Five strictly correlated electrons in a harmonic wire

On a continuous line, ρ is the density of oscillator levels of unit length, occupied by 1 in n = 0, 1 in n = 1, 2 in n = 2 and 1 in n = 4. Pairs at distance d repel with w = exp(−d/5)/d. V is the least mean repulsion of any plan, a joint distribution of the five positions with density ρ.

Bounds on the repulsion are rounded outwards (lower ones down, upper ones up), but the terms of a sum to the nearest. Gaps come from the printed numbers.

Let N(x) be the mean number to the left of x. For falling, convex w, Seidl's plan is optimal (Colombo, De Pascale and Di Marino): draw t uniformly from (0, 1), and put the electrons where N(x) = t, t + 1, t + 2, t + 3 and t + 4. It keeps the count in every interval as steady as whole numbers allow. Here the electrons' territories meet at x = −1.47, −0.44, 0.44 and 1.47.

To bound its energy, cut t into K equal slices. Since w is convex, a pair's mean repulsion in a slice is at least w at its mean distance (Jensen), and at most the chord of w there, drawn across all distances that the positions' ranges allow (w at the least, if they are unbounded). For K = 5, with the chords from unrounded positions:
t | ranges of the positions | mean positions | repulsion ≥ | ≤
0 to 0.2 | −∞ to −2.50, −1.47 to −1.30, −0.44 to −0.24, 0.44 to 0.71, 1.47 to 1.66 | −2.821, −1.383, −0.333, 0.572, 1.564 | 0.522 + 0.244 + 0.150 + 0.095 + 0.772 + 0.346 + 0.188 + 0.922 + 0.361 + 0.827 ≥ 4.42 | 5.02
0.2 to 0.4 | −2.50 to −2.16, −1.30 to −1.13, −0.24 to −0.08, 0.71 to 0.94, 1.66 to 1.89 | −2.32, −1.21, −0.15, 0.83, 1.77 | 0.722 + 0.299 + 0.169 + 0.108 + 0.763 + 0.326 + 0.185 + 0.839 + 0.355 + 0.882 ≥ 4.64 | 4.85
0.4 to 0.6 | −2.16 to −1.89, −1.13 to −0.94, −0.08 to 0.08, 0.94 to 1.13, 1.89 to 2.16 | −2.02, −1.04, 0.00, 1.04, 2.02 | 0.839 + 0.331 + 0.177 + 0.110 + 0.781 + 0.317 + 0.177 + 0.781 + 0.331 + 0.839 ≥ 4.68 | 4.87
0.6 to 0.8 | −1.89 to −1.66, −0.94 to −0.71, 0.08 to 0.24, 1.13 to 1.30, 2.16 to 2.50 | −1.77, −0.83, 0.15, 1.21, 2.32 | 0.882 + 0.355 + 0.185 + 0.108 + 0.839 + 0.326 + 0.169 + 0.763 + 0.299 + 0.722 ≥ 4.64 | 4.85
0.8 to 1 | −1.66 to −1.47, −0.71 to −0.44, 0.24 to 0.44, 1.30 to 1.47, 2.50 to ∞ | −1.564, −0.572, 0.333, 1.383, 2.821 | 0.827 + 0.361 + 0.188 + 0.095 + 0.922 + 0.346 + 0.150 + 0.772 + 0.244 + 0.522 ≥ 4.42 | 5.02

Averaging over the slices, with the last upper bound standing for V in gap/V:
K | V ≥ | V ≤ | gap/V | time
1 | 4.50 | no bound | – | 0.04 s
2 | 4.53 | 7.06 | 55% | 0.06 s
5 | 4.560 | 4.922 | 7.9% | 0.1 s
20 | 4.5707 | 4.5999 | 0.64% | 0.4 s
100 | 4.57187 | 4.57417 | 0.050% | 2 s
500 | 4.571984 | 4.572239 | 0.0056% | 9 s

The dual certificate is the Kantorovich potential u, whose slope at x is the leftward force from the other electrons when one is at x. With u(−∞) = 0, uncertified and from unrounded positions:
x | ρ | N(x) | the others | u′ | u
−3 | 0.16 | 0.044 | −1.4, −0.4, 0.5, 1.5 | 0.63 | 0.95
−2.5 | 0.48 | 0.199 | −1.3, −0.2, 0.7, 1.7 | 0.99 | 1.35
−2 | 0.75 | 0.514 | −1.0, 0.0, 1.1, 2.0 | 1.42 | 1.95
−1.5 | 1.1 | 0.967 | −0.5, 0.4, 1.4, 3.1 | 1.35 | 2.68
−1 | 1.0 | 1.543 | −2.0, 0.0, 1.1, 2.1 | 0.16 | 2.94
−0.5 | 0.77 | 1.953 | −1.5, 0.4, 1.4, 3.0 | 0.62 | 3.10
0 | 1.3 | 2.500 | −2.0, −1.0, 1.0, 2.0 | 0.00 | 3.26
0.5 | 0.77 | 3.047 | −3.0, −1.4, −0.4, 1.5 | −0.62 | 3.10
1 | 1.0 | 3.457 | −2.1, −1.1, 0.0, 2.0 | −0.16 | 2.94
1.5 | 1.1 | 4.033 | −3.1, −1.4, −0.4, 0.5 | −1.35 | 2.68
2 | 0.75 | 4.486 | −2.0, −1.1, 0.0, 1.0 | −1.42 | 1.95
2.5 | 0.48 | 4.801 | −1.7, −0.7, 0.2, 1.3 | −0.99 | 1.35
3 | 0.16 | 4.956 | −1.5, −0.5, 0.4, 1.4 | −0.63 | 0.95